Three Coulomb attractions of strengths 2, 2 and 3 between masses 1, 4 and 12

In the 3D continuum (ħ = 1), three particles with masses 1, 4 and 12 have
H = p₁²/2 + p₂²/8 + p₃²/24 − 2/r₁₂ − 2/r₁₃ − 3/r₂₃.
E is the bottom of the spectrum at zero total momentum.

Final and intermediate bounds are rounded outwards (lower ones down, upper ones up), with their coefficients rounded in the safe direction and the minima after the result to the nearest. Gaps come from the printed bounds.

1. Pairs. If the momentum k is conjugate to a separation r, then ak² − g/r is a hydrogen atom, so at least −g²/(4a). A sum of such terms is at least the sum of their minima. If each particle splits its kinetic energy equally among its pairs, they get a = 5/16, 13/48, 1/12, and E ≥ −(4/(5/16) + 4/(13/48) + 9/(1/12))/4 = −2203/65 ≥ −33.90.

2. Pairs at zero total momentum. Each of these momenta is conjugate to its pair's separation, and is squared using p₁ + p₂ + p₃ = 0:
k₁₂ = 0.9p₁ − p₂/10, k₁₂² = 0.9p₁² + p₂²/10 − 0.09p₃²
k₁₃ = 0.95p₁ − p₃/20, k₁₃² = 0.95p₁² − 0.0475p₂² + p₃²/20
k₂₃ = 2p₂/3 − p₃/3, k₂₃² = −2p₁²/9 + 2p₂²/3 + p₃²/3
The kinetic energy is at least 0.295k₁₂² + 0.284k₁₃² + 0.162k₂₃², term by term:
p₁²: 0.9·0.295 + 0.95·0.284 − (2/9)·0.162 ≤ 1/2
p₂²: 0.1·0.295 − 0.0475·0.284 + (2/3)·0.162 ≤ 1/8
p₃²: −0.09·0.295 + 0.05·0.284 + (1/3)·0.162 ≤ 1/24
So E ≥ −(4/0.295 + 4/0.284 + 9/0.162)/4 ≥ −20.80.

3. Local energy. The positive ψ = exp(−1.6r₁₂ − 24r₁₃/13 − 9r₂₃) cancels every 1/r, and by Barta's inequality E is at least the least value of
Hψ/ψ = −1.6 − 24/13 − 27/2 − (192/65)·cos θ₁ − 3.6·cos θ₂ − (18/13)·cos θ₃,
where θᵢ is the triangle's angle at i. With unit vectors eᵢ along the opposite sides, taken round the triangle, Σ wᵢ cos θᵢ = w₁w₂w₃(Σ 1/wᵢ² − |Σ eᵢ/wᵢ|²)/2. Here that vector's length is at least 13/18 − 5/18 − 65/192 ≥ 0, so the cosine terms are largest on a line with particle 3 in the middle, where they give 3.6 + 192/65 − 18/13 = 336/65. So E ≥ −22.12.

4. A trial state. Any state's mean energy bounds E from above. Put r₁₂ = x + y, r₁₃ = x + z, r₂₃ = y + z, with volume r₁₂r₁₃r₂₃ dx dy dz. For the weight exp(−αx − βy − γz), let Π = αβγ. In units of 1/Π³, the overlap (the integral of 1) is 2(α + β + γ)(αβ + αγ + βγ) − 4Π, and the integral of 1/r₁₂ is 2α²β² + (α + β + γ)Π. By parts, ψ = e^(−F) has ⟨p²⟩ = ⟨∇²F⟩/2. Take ψ = exp(−r₁₂/2 − r₁₃ − 4r₂₃).
ψ² has (α, β, γ) = (3, 9, 10), Π = 270 and overlap 2·22·147 − 4·270 = 5388. 1/r₁₂ gives 2·27² + 5940 = 7398, 1/r₁₃ gives 2·30² + 5940 = 7740 and 1/r₂₃ gives 2·90² + 5940 = 22140.
Then p₁² gives (1/2)·7398 + 7740 = 11439, p₂² gives (1/2)·7398 + 4·22140 = 92259 and p₃² gives 7740 + 4·22140 = 96300. The kinetic energy is (1/2)·11439 + (1/8)·92259 + (1/24)·96300 = 170115/8 and the net attraction is 2·7398 + 2·7740 + 3·22140 = 96696.
Multiplying the exponents by λ gives ⟨H⟩ ≤ 3.9467λ² − 17.946λ. At λ ≈ 2.274, E ≤ −17.946²/(4·3.9467) ≤ −20.40.

Result: −20.80 ≤ E ≤ −20.40. Relative to the trial state's total binding, 20.40, the gaps are 66.2% (equal shares), 2.0% (tuned shares) and 8.4% (local energy). A large basis gives −20.42 (uncertified), 0.38 above the lower bound and 0.02 below the upper.

Since ⟨k²⟩ ≥ ⟨1/r⟩², step 2 also shows that the true ground state has Σ a(⟨1/r⟩ − g/(2a))² ≤ 20.80 − 20.40 = 0.4. Hence
⟨1/r₁₂⟩ lies within √(0.4/0.295) of 2/(2·0.295), so between 2.22 and 4.56; the trial state has 3.12.
⟨1/r₁₃⟩ lies within √(0.4/0.284) of 2/(2·0.284), so between 2.33 and 4.71; the trial state has 3.27.
⟨1/r₂₃⟩ lies within √(0.4/0.162) of 3/(2·0.162), so between 7.68 and 10.84; the trial state has 9.34.

Second case. Three particles with masses 1, 4 and 12 have
H = p₁²/2 + p₂²/8 + p₃²/24 − 2/r₁₂ − 4/r₁₃ − 1/r₂₃.

1. Pairs. If each particle splits its kinetic energy equally among its pairs, they get a = 5/16, 13/48, 1/12, and E ≥ −(4/(5/16) + 16/(13/48) + 1/(1/12))/4 = −1363/65 ≥ −20.97.

2. Pairs at zero total momentum.
k₁₂ = 0.57p₁ − 0.43p₂, k₁₂² = 0.57p₁² + 0.43p₂² − 0.2451p₃²
k₁₃ = 0.8p₁ − p₃/5, k₁₃² = 0.8p₁² − 0.16p₂² + p₃²/5
k₂₃ = 0.8p₂ − p₃/5, k₂₃² = −0.16p₁² + 0.8p₂² + p₃²/5
The kinetic energy is at least 0.275k₁₂² + 0.448k₁₃² + 0.0973k₂₃², term by term:
p₁²: 0.57·0.275 + 0.8·0.448 − 0.16·0.0973 ≤ 1/2
p₂²: 0.43·0.275 − 0.16·0.448 + 0.8·0.0973 ≤ 1/8
p₃²: −0.2451·0.275 + 0.2·0.448 + 0.2·0.0973 ≤ 1/24
So E ≥ −(4/0.275 + 16/0.448 + 1/0.0973)/4 ≥ −15.14.

3. Local energy. The positive ψ = exp(−1.6r₁₂ − 48r₁₃/13 − 3r₂₃) cancels every 1/r, and by Barta's inequality E is at least the least value of
Hψ/ψ = −1.6 − 96/13 − 3/2 − (384/65)·cos θ₁ − 1.2·cos θ₂ − (12/13)·cos θ₃,
where θᵢ is the triangle's angle at i. With unit vectors eᵢ along the opposite sides, taken round the triangle, Σ wᵢ cos θᵢ = w₁w₂w₃(Σ 1/wᵢ² − |Σ eᵢ/wᵢ|²)/2. Here that vector's length is at least 13/12 − 65/384 − 5/6 ≥ 0, so the cosine terms are largest on a line with particle 3 in the middle, where they give 384/65 + 1.2 − 12/13 = 402/65. So E ≥ −16.67.

4. A trial state. Take ψ = exp(−r₁₂ − 5r₁₃/2 − 3r₂₃).
ψ² has (α, β, γ) = (7, 8, 11), Π = 616 and overlap 2·26·221 − 4·616 = 9028. 1/r₁₂ gives 2·56² + 16016 = 22288, 1/r₁₃ gives 2·77² + 16016 = 27874 and 1/r₂₃ gives 2·88² + 16016 = 31504.
Then p₁² gives 22288 + (5/2)·27874 = 91973, p₂² gives 22288 + 3·31504 = 116800 and p₃² gives (5/2)·27874 + 3·31504 = 164197. The kinetic energy is (1/2)·91973 + (1/8)·116800 + (1/24)·164197 = 1618273/24 and the net attraction is 2·22288 + 4·27874 + 31504 = 187576.
Multiplying the exponents by λ gives ⟨H⟩ ≤ 7.4688λ² − 20.777λ. At λ ≈ 1.391, E ≤ −20.777²/(4·7.4688) ≤ −14.44.

Result: −15.14 ≤ E ≤ −14.44. Relative to the trial state's total binding, 14.44, the gaps are 45.2% (equal shares), 4.8% (tuned shares) and 15.4% (local energy). A large basis gives −14.51 (uncertified).

In the trial state at λ = 1.391, ⟨p₁²⟩ ≈ 19.712, ⟨p₂²⟩ ≈ 25.033 and ⟨p₃²⟩ ≈ 35.191. The pair terms of step 2 then average:
12: 0.275·13.375 − 2·3.4341 ≈ −3.19, against the minimum −3.64
13: 0.448·18.803 − 4·4.2947 ≈ −8.76, against the minimum −8.93
23: 0.0973·23.911 − 4.8540 ≈ −2.53, against the minimum −2.57

Third case. Three particles with masses 1, 4 and 12 have
H = p₁²/2 + p₂²/8 + p₃²/24 − 2/r₁₂ − 4/r₁₃ − 3/r₂₃.

1. Pairs. If each particle splits its kinetic energy equally among its pairs, they get a = 5/16, 13/48, 1/12, and E ≥ −(4/(5/16) + 16/(13/48) + 9/(1/12))/4 = −2923/65 ≥ −44.97.

2. Pairs at zero total momentum.
k₁₂ = 0.8p₁ − p₂/5, k₁₂² = 0.8p₁² + p₂²/5 − 0.16p₃²
k₁₃ = 0.92p₁ − 0.08p₃, k₁₃² = 0.92p₁² − 0.0736p₂² + 0.08p₃²
k₂₃ = 0.7p₂ − 0.3p₃, k₂₃² = −0.21p₁² + 0.7p₂² + 0.3p₃²
The kinetic energy is at least 0.223k₁₂² + 0.384k₁₃² + 0.155k₂₃², term by term:
p₁²: 0.8·0.223 + 0.92·0.384 − 0.21·0.155 ≤ 1/2
p₂²: 0.2·0.223 − 0.0736·0.384 + 0.7·0.155 ≤ 1/8
p₃²: −0.16·0.223 + 0.08·0.384 + 0.3·0.155 ≤ 1/24
So E ≥ −(4/0.223 + 16/0.384 + 9/0.155)/4 ≥ −29.42.

3. Local energy. The positive ψ = exp(−1.6r₁₂ − 48r₁₃/13 − 9r₂₃) cancels every 1/r, and by Barta's inequality E is at least the least value of
Hψ/ψ = −1.6 − 96/13 − 27/2 − (384/65)·cos θ₁ − 3.6·cos θ₂ − (36/13)·cos θ₃,
where θᵢ is the triangle's angle at i. Dropping the square leaves ((384/65)·3.6/(36/13) + (384/65)·(36/13)/3.6 + 3.6·(36/13)/(384/65))/2 ≈ 6.9559. So E ≥ −29.45.

4. A trial state. Take ψ = exp(−r₁₂/2 − 3r₁₃/2 − 7r₂₃/2).
ψ² has (α, β, γ) = (4, 8, 10), Π = 320 and overlap 2·22·152 − 4·320 = 5408. 1/r₁₂ gives 2·32² + 7040 = 9088, 1/r₁₃ gives 2·40² + 7040 = 10240 and 1/r₂₃ gives 2·80² + 7040 = 19840.
Then p₁² gives (1/2)·9088 + (3/2)·10240 = 19904, p₂² gives (1/2)·9088 + (7/2)·19840 = 73984 and p₃² gives (3/2)·10240 + (7/2)·19840 = 84800. The kinetic energy is (1/2)·19904 + (1/8)·73984 + (1/24)·84800 = 68200/3 and the net attraction is 2·9088 + 4·10240 + 3·19840 = 118656.
Multiplying the exponents by λ gives ⟨H⟩ ≤ 4.2037λ² − 21.940λ. At λ ≈ 2.610, E ≤ −21.940²/(4·4.2037) ≤ −28.62.

Result: −29.42 ≤ E ≤ −28.62. Relative to the trial state's total binding, 28.62, the gaps are 57.1% (equal shares), 2.8% (tuned shares) and 2.9% (local energy). A large basis gives −28.65 (uncertified).

In the trial state at λ = 2.610, ⟨p₁²⟩ ≈ 25.072, ⟨p₂²⟩ ≈ 93.193 and ⟨p₃²⟩ ≈ 106.82. The pair terms of step 2 then average:
12: 0.223·21.605 − 2·4.3860 ≈ −3.95, against the minimum −4.48
13: 0.384·24.753 − 4·4.9420 ≈ −10.26, against the minimum −10.42
23: 0.155·92.016 − 3·9.5751 ≈ −14.46, against the minimum −14.52